Sturmian bounds for H₅⁴⁺ as a piece of the face-centred cubic lattice

Nuclei 1–5, each of charge 1, are fixed at (0,1,1), (1,0,1), (1,1,0), (1,2,1) and (2,1,1), in units of 3/√2. An electron in ℝ³, at distances r₁, …, r₅ from them, has H = −½Δ − 1/r₁ − … − 1/r₅ in atomic units. We enclose its ground energy E.

Bounds are rounded outwards (lower ones down, upper ones up), and the ratios Mv/v up for E's lower bound and down for its upper one. Gaps and percentages of −E come from the printed bounds.

The point group C₄v makes the sites within {1,2,4,5} equivalent. The table gives the distances Rᵢⱼ, the potential of the other charges Zⱼ, and ⟨H⟩ (rounded up) in each nucleus's own 1s orbital. Distances, overlaps and matrices are shown rounded, but used unrounded.
site | to 1 | to 2 | to 3 | to 4 | to 5 | Σ Zⱼ/Rᵢⱼ | 1s energy
1 | 0 | 3 | 3 | 3 | 4.24 | 1.24 | −1.72
3 | 3 | 3 | 0 | 3 | 3 | 1.33 | −1.82
Site 3 gives E ≤ −1.82, and merging all 5 units of charge gives E ≥ −12.5.

In the inner product of −½Δ + k²/2, k/rᵢ = Σₙ Pᵢₙ/n, where Pᵢₙ projects on the n² Sturmians of shell n about site i (hydrogen orbitals, all with exponent k). So H ≥ −k²/2 exactly when K = Σ ZᵢPᵢₙ/n is at most k (Birman–Schwinger). Past shell N, replacing 1/n by 1/(N+1) raises K and gives a lower bound on E, while replacing it by 0 gives an upper bound. As Σₙ Pᵢₙ = 1, either leaves a finite matrix.

For N = 1, K ≤ 2.5 + ½Σ ZᵢPᵢ₁, and that sum's nonzero eigenvalues are those of Mᵢⱼ = S(Rᵢⱼ)Zⱼ, with the overlap S(R) = (1+kR)e^(−kR). For a positive v, the top one lies between the least and greatest (Mv)ᵢ/vᵢ (Collatz–Wielandt). At k = 3.05, S(3) = 0.0011 and the rest are under 0.0005. With v = 1 the greatest ratio is 1.005. So K ≤ 2.5 + 1.005/2 ≤ 3.05, and E ≥ −4.65125.
For the upper bound, K ≥ Σ ZᵢPᵢ₁. At k = 1.3, S(3) = 0.099 and S(4.24) = 0.026. Here are M, with its columns summed over equivalent sites, and a v:
M | 1,2,4,5 | 3 | v | Mv/v
1 | 1.225 | 0.099 | 1 | 1.323
3 | 0.397 | 1 | 1 | 1.396
So K reaches 1.323 ≥ 1.3, and E ≤ −0.845.

More shells, with k tuned, give these bounds in interval arithmetic. Only functions invariant under C₄v are needed, as the ground state is positive.
N | functions | tail 5/(N+1) | lower | upper | gap/(−E) | time
1 | 2 | 5/2 | −4.51 | −0.87 | 178% | 10 ms
2 | 7 | 5/3 | −2.77 | −1.26 | 74% | 10 ms
3 | 16 | 5/4 | −2.22 | −1.69 | 26% | 10 ms
4 | 30 | 1 | −2.11 | −1.94 | 8.3% | 10 ms
6 | 80 | 5/7 | −2.063 | −2.025 | 1.9% | 20 ms
8 | 166 | 5/9 | −2.054 | −2.037 | 0.83% | 40 ms
12 | 488 | 5/13 | −2.0498 | −2.0451 | 0.23% | 0.2 s
16 | 1076 | 5/17 | −2.0488 | −2.0464 | 0.12% | 1.1 s
19 | 1740 | 1/4 | −2.0485 | −2.0469 | 0.078% | 3.2 s
From N = 12 to 19 the gap falls like N^−2.3. The upper bound passes site 3's −1.82 by N = 4. An uncertified Ritz calculation in 251 Gaussians gives −2.0479.

A cut only misprices the weight beyond it. Here, uncertified, are the N = 19 trial state's weights ⟨Pᵢₙ⟩ in percent, the Gaussians' ⟨1/rᵢ⟩ = −∂E/∂Zᵢ, and the same derivative of the N = 2 lower bound.
site | n=1 | 2 | 3 | 4 | 5 | n>5 | ⟨1/rᵢ⟩ | at N=2
1 | 10.2 | 16.9 | 28.5 | 27.7 | 10.1 | 6.6 | 0.462 | 1.02
3 | 23.3 | 26.8 | 27.9 | 15.3 | 2.3 | 4.4 | 0.620 | 1.16
So ⟨−½Δ⟩ ≈ −2.048 + 4×0.462 + 0.620 ≈ 0.42. Cutting only some sites from 12 shells to 2 drops the lower bound from −2.050 to −2.730 for {1,2,4,5} (33% of −E) and −2.092 for {3} (2.1%).

Multiplying every length by t, at N = 12, with the nuclear repulsion U ≥ 3.138/t:
t | E | gap/(−E) | E + U at least
0.25 | [−5.5334, −5.5312] | 0.040% | 7.01
0.5 | [−3.4847, −3.4821] | 0.075% | 2.79
0.75 | [−2.5693, −2.5659] | 0.13% | 1.61
1 | [−2.0498, −2.0451] | 0.23% | 1.08
1.25 | [−1.7168, −1.7098] | 0.41% | 0.793
1.5 | [−1.489, −1.477] | 0.81% | 0.603
2 | [−1.208, −1.183] | 2.1% | 0.361
E rises with t (Lieb–Simon), so each row's lower bound holds out to the next, starting from −12.5 at t = 0. That keeps E + U above hydrogen's −0.5 for all t ≤ 2.